H in a slab of width 6.8: a lower bound from the local energy, built term by term

An electron moves at distance r from a nucleus of charge 1 fixed at the origin. A hard wall confines it to −0.8 ≤ z ≤ 6. E is the ground-state energy. In atomic units
  H = −∇²/2 + V, with V = −1/r.
A large variational calculation gives E ≈ −0.251270 (computed). The task is to prove a lower bound without a basis set.

The configurations are |z| ≤ r with −0.8 ≤ z ≤ 6. The lowest state is unique and has no nodes, so it is a function of r and z. With Δ = ∇²,
  |∇r|² = 1, |∇z|² = 1, ∇r·∇z = z/r, Δr = 2/r, Δz = 0.

The local energy of φ = exp(−S) is
  W = Hφ/φ = V + ΔS/2 − |∇S|²/2.
For any state ψ of this form, integration by parts gives ⟨ψ|H − W|ψ⟩ = ∫|∇ψ − ψ∇φ/φ|²/2 ≥ 0, so E ≥ inf W (Barta's inequality). Here S must be finite inside the region. It may have cusps, but no kink across a surface, which would add a delta function to W. W is concave in the coefficients of S, so optimizing them is a convex problem with one constraint for each configuration, and only a few constraints are active. Adding a multiple of f to S changes W at the rate Δf/2 − ∇S·∇f. It can raise the best bound by at most its coefficient times the sum of these rates, weighted by the active constraints' Lagrange multipliers. Limits are for ε → 0⁺. Where W diverges, the constraint is that its leading coefficient is not negative, and the rates are those of that coefficient. The rates use the printed coefficients. Multipliers and optimized values are only computed. The multipliers add up to 1, apart from those where W diverges, and negligible ones are left out. “Proved” means that W ≥ the bound, with its denominators cleared, was verified rigorously for all configurations by Bernstein subdivision. Proved bounds are rounded down, and the gaps and their percentages come from the bounds and E as printed.

Start with S = αr + βz + γ ln(0.8 + z) + δ ln(6 − z), for which
  W = (α − 1)/r − α²/2 − γ/(2(0.8 + z)²) − δ/(2(6 − z)²) − (β + γ/(0.8 + z) − δ/(6 − z))²/2 − αz(β + γ/(0.8 + z) − δ/(6 − z))/r.
With δ = 0, γ = 0, β = 0 and α = 1, E ≥ −0.5 is proved, which leaves a gap of 0.25 to the computed E.
W is then constant, so every configuration is active.

Each new term comes from a scan of simple ones, with constants sized from the variational wave function. Every candidate in turn is added, with all the coefficients roughly optimized, and one is picked by how much of the gap it closes, with a penalty for a long Δf. The other candidates shown are sampled afterwards, favouring those that gain, but leaving out any that beat it or nearly tie. Pairs of the candidates shown are tried too, though some may be skipped. A pair is kept only if it looks clearly better than those tried that include the term picked and have no tiny coefficient. The search also tries dropping a term that it added earlier, or changing any constant in it. These tries are reported only when they are adopted.

Round 1. About 50 candidates are tried for a term ηf, including these:
  f = ln(1 + r² − z²), Δf = 4/(1 + r² − z²)².
  f = ln(2 + r²), Δf = 6/(2 + r²) − 4r²/(2 + r²)².
  f = r²/(5 + r), Δf = 6/(5 + r) − 6r/(5 + r)² + 2r²/(5 + r)³.
  f = 1/(3 + r + z), Δf = −2/(r(3 + r + z)²) + 4/(3 + r + z)³ + 4z/(r(3 + r + z)³).
  f = z²/(0.5 + r), Δf = 2/(0.5 + r) − 6z²/(r(0.5 + r)²) + 2z²/(0.5 + r)³.
  f = ln(20 + r²), Δf = 6/(20 + r²) − 4r²/(20 + r²)².
  f = z²/(2 + r²), Δf = 2/(2 + r²) − 14z²/(2 + r²)² + 8r²z²/(2 + r²)³.
With all the coefficients optimized again:
  f | best η | bound
  ln(1 + r² − z²) | 0.13 | −0.488
  ln(2 + r²) | 0.089 | −0.494
  r²/(5 + r) | −0.35 | −0.445
  1/(3 + r + z) | −3.5 | −0.339
  z²/(0.5 + r) | no gain (meaning under about 1% of what is left to gain)
  ln(20 + r²) | no gain
  z²/(2 + r²) | no gain
Keep 1/(3 + r + z), so that S = αr + βz + γ ln(0.8 + z) + δ ln(6 − z) + η/(3 + r + z).
With η = −3.5, δ = −0.3, γ = −0.57, β = −0.1 and α = 0.8, E ≥ −0.342 is proved, which leaves a gap of 0.091.
At the optimum, the active constraints are:
  (1) r = 1.21, z = 0.75 (at 52° to +z): multiplier 0.84
  (2) r = 0.43, z = −0.43 (along −z): multiplier 0.13
  (3) r = 5, z = 5 (along +z): multiplier 0.03
Constraint (2) lies on r = −z, where
  W = −(9α − η − 9)/(9z) − γ/(2(0.8 + z)²) − δ/(2(6 − z)²) − (α − β − γ/(0.8 + z) + δ/(6 − z))²/2.

Round 2. About 50 candidates are tried for a term ζf, including these:
  f = 1/(1 + r + z), Δf = −2/(r(1 + r + z)²) + 4/(1 + r + z)³ + 4z/(r(1 + r + z)³).
  f = z²/(0.5 + r)², Δf = 2/(0.5 + r)² − 12z²/(r(0.5 + r)³) + 6z²/(0.5 + r)⁴.
  f = ln(5 + r²), Δf = 6/(5 + r²) − 4r²/(5 + r²)².
  f = z³/(5 + r)³, Δf = 6z/(5 + r)³ − 24z³/(r(5 + r)⁴) + 12z³/(5 + r)⁵.
  f = 1/(3 + r − z), Δf = −2/(r(3 + r − z)²) + 4/(3 + r − z)³ − 4z/(r(3 + r − z)³).
With all the coefficients optimized again:
  f | rates at (1), (2), (3) | weighted sum | best ζ | bound
  1/(1 + r + z) | 0.16, −2.3, 0.017 | −0.16 | −0.29 | −0.311
  z²/(0.5 + r)² | −0.0059, −2.6, −0.094 | −0.35 | −0.091 | −0.318
  ln(5 + r²) | 0.10, 0.17, −0.27 | 0.098 | 0.45 | −0.315
  z³/(5 + r)³ | 0.0053, 0.0020, −0.043 | 0.0034 | 1.2 | −0.337
  1/(3 + r − z) | −0.012, 0.23, −0.022 | 0.019 | 0.19 | −0.337
Keep 1/(1 + r + z), so that S = αr + βz + γ ln(0.8 + z) + δ ln(6 − z) + η/(3 + r + z) + ζ/(1 + r + z).
With ζ = −0.3, η = −2, δ = −0.03, γ = −0.7, β = 0.024 and α = 0.807, E ≥ −0.313 is proved, which leaves a gap of 0.062.
At the optimum, the active constraints are:
  (1) r = 0.8, z = 0.41 (at 59° to +z): multiplier 0.61
  (2) r = 4.9, z = 4.9 (along +z): multiplier 0.18
  (3) r = 1/ε + 3.8, z = 3.8 (far away, at 90° to +z): W → −α²/2 − β²/2 − 5βγ/23 + 5βδ/11 − 25γ²/1058 + 25γδ/253 − 25δ²/242 − 25γ/1058 − 25δ/242, multiplier 0.15
  (4) r = 0.49, z = −0.49 (along −z): multiplier 0.06
Constraint (2) lies on r = z, where
  W = (α − 1)/z − ζ/(z(1 + 2z)²) + 4ζ/(1 + 2z)³ − η/(z(3 + 2z)²) + 4η/(3 + 2z)³ − γ/(2(0.8 + z)²) − δ/(2(6 − z)²) − (α + β − 2ζ/(1 + 2z)² − 2η/(3 + 2z)² + γ/(0.8 + z) − δ/(6 − z))²/2.

Round 3. About 45 candidates are tried for a term κf, including these:
  f = 1/(1 + r − z), Δf = −2/(r(1 + r − z)²) + 4/(1 + r − z)³ − 4z/(r(1 + r − z)³).
  f = ln(3 + r² − z²), Δf = 12/(3 + r² − z²)².
  f = ln(2 + r²).
  f = z⁴/(5 + r)², Δf = 12z²/(5 + r)² − 20z⁴/(r(5 + r)³) + 6z⁴/(5 + r)⁴.
With all the coefficients optimized again:
  f | rates at (1), (2), (3), (4) | weighted sum | best κ | bound
  1/(1 + r − z) | 0.058, −0.20, 0, 1.5 | 0.089 | no gain
  ln(3 + r² − z²) | 0.16, 0.67, 0, 0.67 | 0.26 | 0.12 | −0.306
  ln(2 + r²) | 0.47, −0.24, 0, −0.085 | 0.24 | 0.16 | −0.294
  z⁴/(5 + r)² | 0.027, −2.3, 0, −0.0044 | −0.40 | −0.027 | −0.309
Keep ln(2 + r²), so that S = αr + βz + γ ln(0.8 + z) + δ ln(6 − z) + η/(3 + r + z) + ζ/(1 + r + z) + κ ln(2 + r²).
With κ = 0.16, ζ = −0.4, η = −1.7, δ = −0.02, γ = −0.75, β = 0.033 and α = 0.696, E ≥ −0.295 is proved, which leaves a gap of 0.044.

So far, S = 0.696r + 0.033z − 0.75 ln(0.8 + z) − 0.02 ln(6 − z) − 1.7/(3 + r + z) − 0.4/(1 + r + z) + 0.16 ln(2 + r²)
gives E ≥ −0.295. The gap is 18% of the first one. Optimized, all the terms give −0.294, and leaving out one that was added earlier would give:
  without 1/(3 + r + z): −0.318
  without 1/(1 + r + z): −0.321

The search went further. Those steps are left out, as each gained little or was not proved, but they did lead to a better bound. The best one proved is E ≥ −0.28, which leaves a gap of 0.029, and comes from
  S = 0.258r + 0.022z − 0.81 ln(0.8 + z) − 0.005 ln(6 − z) − 2.5/(3 + r + z) − 0.4/(1 + r + z) + 0.05 ln(2 + r²) + 0.5r²/(0.5 + r) − 0.006/(0.3 + r − z) + 0.03z³/(0.5 + r)³.